Three qubits on a chain with YY coupling, and one mode with transverse coupling

With Pauli matrices X, Y, Z and an untruncated oscillator a, in units of a's quantum,
H = 1.5(Z₁ + Z₂ + Z₃) + Y₁Y₂ + Y₂Y₃ + a†a + 0.8(X₁ − X₂ + X₃)(a + a†).
Bound the ground energy E from below, by sums of squares and by constraints on the ground state's moments.

Bounds are rounded outwards (lower ones down, upper ones up). Gaps and percentages come from the printed numbers, unless stated otherwise.

H is real and commutes with Z₁Z₂Z₃(−1)^(a†a) and the relabelling (3 → 1, 1 → 3). A Ritz state with up to 25 quanta gives E ≤ −6.81562, which is S ≈ 1.98 below the uncoupled level at −4.832. Dropping the square A†A with A = 0.8(X₁ − X₂ + X₃) + a leaves −1.92 + 1.5(Z₁ + Z₂ + Z₃) + 1.28(X₁X₂ − X₁X₃ + X₂X₃) + Y₁Y₂ + Y₂Y₃, so E ≥ −7.4728, a gap of 0.33 S.

Any other squares A†A may be dropped too, if what remains acts on the qubits alone. Letting A combine a, a† and qubit operators of the same symmetry gives −6.8584, closing 93% of that gap. Further terms in A, the best pair first, with the runners-up in brackets:
X₁X₃a and X₁X₃a†: −6.8339, 97% closed (in their place, the pair with Y₁Z₂Y₃a would reach about −6.8369 and that with Z₁Z₂Z₃a −6.8388).
Z₂a and Z₂a†: −6.8228, 99% closed (in their place, the pair with X₁Z₂X₃a would reach about −6.8228 and that with Y₁Z₂Y₃a −6.8237).
(i(X₁Y₂a + Y₂X₃a)) and (i(X₁Y₂a† + Y₂X₃a†)): −6.8205, 99% closed (in their place, the pair with (X₁X₂a + X₂X₃a) would reach about −6.8205 and that with Y₁Z₂Y₃a −6.8220).
Y₁Z₂Y₃a and Y₁Z₂Y₃a†: −6.8181, 99.6% closed (in their place, the pair with Z₁Z₂Z₃a would reach about −6.8181 and that with (Y₁Y₂Z₃a + Z₁Y₂Y₃a) −6.8181).

Pruned and rounded, such a certificate is H = R + Σ Qᵢⱼvᵢ†vⱼ, with Q positive semidefinite and given by its lower triangle:
v = (X₁ + X₃, i(Y₁ + Y₃), X₂, iY₂, i(Y₁Z₂ + Z₂Y₃), X₁X₂X₃, a, a†, X₁X₃a, X₁X₃a†),
Q = [0.835; −0.343, 0.194; 0.102, 0.13, 1.005; −0.104, 0.02, −0.376, 0.22; −0.114, 0.08, 0.178, −0.056, 0.054; −0.338, 0.065, 0.024, −0.136, 0.058, 0.468; 0.29, −0.179, −0.24, 0.043, −0.093, −0.09, 0.185; 0.29, −0.179, −0.24, 0.043, −0.093, −0.09, 0.184, 0.185; 0.55, −0.176, 0.075, 0.015, −0.073, −0.405, 0.163, 0.163, 0.466; −0.33, 0.176, 0.105, 0.015, 0.073, 0.085, −0.163, −0.163, −0.184, 0.164].
Expanding reproduces H's terms with oscillators, for example:
X₁a: 0.29 + 0.29 + 0.55 − 0.33 = 0.8
X₂a: −0.24 − 0.24 − 0.405 + 0.085 = −0.8
a†a: 0.185 + 0.185 + 0.466 + 0.164 = 1
iY₁a: 0.179 − 0.179 = 0
iY₂a: −0.043 + 0.043 = 0
iY₁Z₂a: 0.093 − 0.093 = 0
X₁Z₃a: 0.176 − 0.176 = 0
X₁X₂X₃a: 0.075 + 0.105 − 0.09 − 0.09 = 0
iX₁Y₂X₃a: −0.015 + 0.015 = 0
X₁Z₂Z₃a: 0.073 − 0.073 = 0
What remains is R = −4.208 + 0.814(Z₁ + Z₃) + 0.428Z₂ + 0.472(X₁X₂ + X₂X₃) + 0.604(Y₁Y₂ + Y₂Y₃) − 0.228(Z₁Z₂ + Z₂Z₃) − 1.392X₁X₃ − 0.496Y₁Y₃ + 0.13(X₁X₂Z₃ + Z₁X₂X₃) − 0.272X₁Z₂X₃ − 0.32Y₁Z₂Y₃, whose lowest eigenvalue gives E ≥ −6.927. This short version closes 83% of the first gap.

Allowing every A that is linear in the oscillator is the same as minimizing ⟨H⟩ over moments of degree 2 with all ⟨A†A⟩ ≥ 0, and gives −6.8177. An eigenstate also has ⟨[H, O]⟩ = 0, which that optimum violates. Of the most violated cases, these four gain most, with shares from unrounded bounds:
[H, X₁X₂a²] = 1.6(X₁a − X₂a) − 1.6X₁X₂X₃a − 2X₁X₂a² + 3i(X₁Y₂a² + Y₁X₂a²) − 2iX₁Z₂Y₃a² has the mean 0.037. Imposed alone, it closes 1.2% of what is left.
[H, Z₁X₂a] = 0.8Z₁ − 0.8iY₁X₂ − 0.8Z₁X₂X₃ − Z₁X₂a + 3iZ₁Y₂a − 2iZ₁Z₂Y₃a − 1.6i(Y₁X₂a² + Y₁X₂a†a) has the mean −0.0088. Imposed alone, it closes 1.0% of what is left.
[H, X₁Z₃a] = −0.8Z₃ − 0.8iX₁Y₃ + 0.8X₁X₂Z₃ − X₁Z₃a + 3iY₁Z₃a + 2i(X₁Y₂X₃a − Z₁Y₂Z₃a) − 1.6i(X₁Y₃a² + X₁Y₃a†a) has the mean 0.0086. Imposed alone, it closes under 1% of what is left.
[H, X₁X₃a²] = −1.6(X₁a + X₃a) + 1.6X₁X₂X₃a − 2X₁X₃a² + 3i(X₁Y₃a² + Y₁X₃a²) − 2i(X₁Y₂Z₃a² + Z₁Y₂X₃a²) has the mean −0.030. Imposed alone, it closes under 1% of what is left.
A ground state has ⟨O†[H, O]⟩ ≥ 0 as well, since O cannot lower its energy. One case limits the fourth moment:
O = a²: ⟨1.6(X₁a†²a − X₂a†²a + X₃a†²a) + 2a†²a²⟩ ≤ 0.

In the table O runs over the products whose commutator fits the degree, and ⟨Oᵢ†[H, Oⱼ]⟩ is a positive matrix. A row keeps the bound from a subset of its constraints if that came out higher.
constraints | moments | lower bound | gap/S | time
degree 2: squares | 67 | −6.8177 | 0.0011 | 20 ms
and [H, O] | 67 | −6.8168 | 6.0e-4 | 30 ms
and O†[H, O] | 67 | −6.8168* | 6.0e-4 | 0.2 s
degree 4: squares alone | 161 | −6.8177 | 0.0011 | 0.2 s
and O†[H, O] for O = a² | 161 | −6.8169 | 6.5e-4 | 0.1 s
and [H, O] | 161 | −6.81615 | 2.7e-4 | 80 ms
and O†[H, O] | 161 | −6.81615* | 2.7e-4 | 2 s
*Proved, but the solver was too inaccurate to tell whether these constraints give more.
Squares of degree 4 alone gain nothing, as their quartic terms cannot cancel. The solver's residuals are bounded with the ground state's ‖aᵏψ‖ ≤ 2.4ᵏ, which follows from taking those powers for O. Maximizing ⟨H⟩ under the last row's constraints gives E ≤ −6.792 with no trial state.

With ⟨H⟩ held below the Ritz bound, the sixth row encloses these moments of the equal mixture of ground states:
moment | first row's optimum (uncertified) | proved
⟨Z₁⟩ | −0.414 | [−0.414, −0.410]
⟨Z₂⟩ | −0.409 | [−0.410, −0.406]
⟨Y₁Y₂⟩ | −0.137 | [−0.1381, −0.1376]
⟨X₁a⟩ | −1.939 | [−1.945, −1.934]
⟨X₂a⟩ | 1.922 | [1.91, 1.93]
⟨a²⟩ | 4.639 | [4.62, 4.66]
⟨a†a⟩ | 4.590 | [4.57, 4.61]